Bounds on the spin states of a linear σ bridge between a t₂g² ion with an empty e_g orbital and an e_g³ ion

The cluster has seven orbitals and seven electrons, with model parameters in eV:
- ion A: orbitals xz, yz, xy and z² at ε = −5, with z² raised by 2; U = 6, J = 1
- ligand L: orbital z at ε = −4; U = 4
- ion B: orbitals z² and x²−y² at ε = −11, with z² raised by 1; U = 6, J = 1
Each atom has Σ εᵢnᵢ + U Σ nᵢ↑nᵢ↓, plus Kanamori's (U − 5J/2)nᵢnⱼ − 2J Sᵢ·Sⱼ + J(c†ᵢ↑c†ᵢ↓cⱼ↓cⱼ↑ + h.c.) for each pair of its orbitals. The hopping −t Σσ (c†ᵢσ cⱼσ + h.c.) has t = 0.6 for A(z²)–L(z) and B(z²)–L(z).

E(S) is this finite model's lowest energy with total spin S, measured from −30 eV, the rounded minimum without hopping. Which spin is lowest, and how much of the Hilbert space does a proof need?

Bounds are rounded outwards (lower ones down, upper ones up, after a tiny safety margin that can shift even round values). Differences and percentages come from the printed numbers.

Write n(s) for an atom with n electrons and spin s. The atomic multiplets used below are
- A: 2(1) at −7; 2(0) at −5; 3(3/2) at −4; 3(1/2) at −1; 4(1) at 2.764 and 7.236; 4(0) at 9.236
- L: 0(0) at 0; 1(1/2) at −4; 2(0) at −4
- B: 2(0) at −16.414 and −13.586; 3(1/2) at −19; 4(0) at −16

Sort the states of spin S into classes by the multiplet on each atom. If a state's parts have lengths xₖ, then ⟨H⟩ ≥ Σ fₖxₖ² − 2Σ τₖₗxₖxₗ, where fₖ is class k's atomic energy and τₖₗ, for l < k, is the norm of the hopping between two classes. So this comparison matrix's lowest eigenvalue bounds E(S) from below. H also conserves the parity of the electron count in each of {A(z²), L(z), B(z²)}, A(xz), A(yz), A(xy) and B(x²−y²), so each parity sector can have its own matrix, and E(S) is at least the least of their bounds. Numerically a lowest state lies in (odd, odd, even, odd, even) for S = 1/2 and 3/2. There the matrix has 34 classes for S = 1/2 and 22 classes for S = 3/2, of which the table lists the main ones.

class | A L B | f | τ to earlier rows, S = 1/2 | τ to earlier rows, S = 3/2 | x² at the bound, S = 3/2 | true weight
1 | 2(1) 2(0) 3(1/2) | 0 | – | – | 0.913 | 0.918
2 | 2(0) 2(0) 3(1/2) | 2 | – | no such state | – | –
3 | 2(1) 1(1/2) 4(0) | 3 | 0.600 to 1 | 0.600 to 1 | 0.032 | 0.032
4 | 3(3/2) 1(1/2) 3(1/2) | 3 | 0.693 to 1 | 0.693 to 1 | 0.047 | 0.044
5 | 2(0) 1(1/2) 4(0) | 5 | 0.600 to 2 | no such state | – | –
6 | 3(3/2) 2(0) 2(0) | 5.586 | no such state | 0.784 to 4 | 0.0008 | 0.0003
7 | 3(1/2) 1(1/2) 3(1/2) | 6 | 0.490 to 1, 0.849 to 2 | 0.490 to 1 | 0.006 | 0.005
8 | 3(3/2) 2(0) 2(0) | 8.414 | no such state | 0.325 to 4 | 0.00007 | 0.00003
9 | 3(1/2) 2(0) 2(0) | 8.586 | 0.784 to 7 | no such state | – | –
10 | 3(3/2) 0(0) 4(0) | 10 | no such state | 0.600 to 3, 0.849 to 4 | 0.0008 | 0.0005
11 | 3(1/2) 0(0) 4(0) | 13 | 0.600 to 3, 0.600 to 5, 0.849 to 7 | no such state | – | –
12 | 4(1) 0(0) 3(1/2) | 13.764 | 0.159 to 4, 0.113 to 7 | 0.159 to 4, 0.113 to 7 | <10⁻⁵ | <10⁻⁵
13 | 4(1) 0(0) 3(1/2) | 18.236 | 0.674 to 4, 0.477 to 7 | 0.674 to 4, 0.477 to 7 | 0.0001 | 0.00009
14 | 4(0) 0(0) 3(1/2) | 20.236 | 0.826 to 7 | no such state | – | –
the rest | … | … | … | … | <0.0001 | <0.0001

With their entries unrounded, the whole matrices' lowest eigenvalues are at least −0.3000 and −0.3080. Next, keep all states below a cut in f. Alone they give an upper bound. Keeping their coupling to the rest, whose own block is replaced by floors from its comparison matrix, gives a lower bound. For S = 3/2 the cuts keep 3, 14, 61, 106 and 199 of 392 states. The last row is a verified diagonalization, and the others took 2.9 s in all.

method | E(1/2) | E(3/2)
classes by charge alone | ≥ −0.6780 | ≥ −0.6845
classes by multiplet | ≥ −0.3000 | ≥ −0.3080
classes by multiplet and parity | ≥ −0.3000 | ≥ −0.3080
cut at 1 eV | [−0.300, 0.001] | [−0.308, 0.001]
cut at 3 eV | [−0.300, 0.001] | [−0.308, 0.001]
cut at 6 eV | [−0.2999, −0.2578] | [−0.3062, −0.2595]
cut at 10 eV | [−0.2973, −0.2935] | [−0.3015, −0.2950]
cut at 16 eV | [−0.2973, −0.2956] | [−0.3015, −0.2997]
all states | [−0.29727, −0.29726] | [−0.30145, −0.30144]

For S = 3/2 the multiplet bound in the sector shown misses the last row's upper end by 0.00656 eV, or 2.2% of |E(3/2)|, which measures the gain from hopping. Making the true state's couplings between classes all negative changes nothing, so the slack comes from its parts not attaining the norms and floors. The ground state is a quartet, as the same diagonalization puts the spins not shown at or above 0.963 eV, and the doublet is 4.17 to 4.19 meV higher. Given its upper bound, the rows down to classes by multiplet already exclude the other spin shown.

With every hopping scaled, the bound by multiplet and parity and a Lanczos vector give these brackets.

factor | E(1/2) | E(3/2) | width/|E(3/2)|
0.25 | [−0.01991, −0.01989] | [−0.01995, −0.01991] | 0.20%
0.5 | [−0.07858, −0.07839] | [−0.07920, −0.07870] | 0.64%
1.5 | [−0.635, −0.622] | [−0.666, −0.639] | 4.2%
2 | [−1.059, −1.022] | [−1.127, −1.063] | 6.0%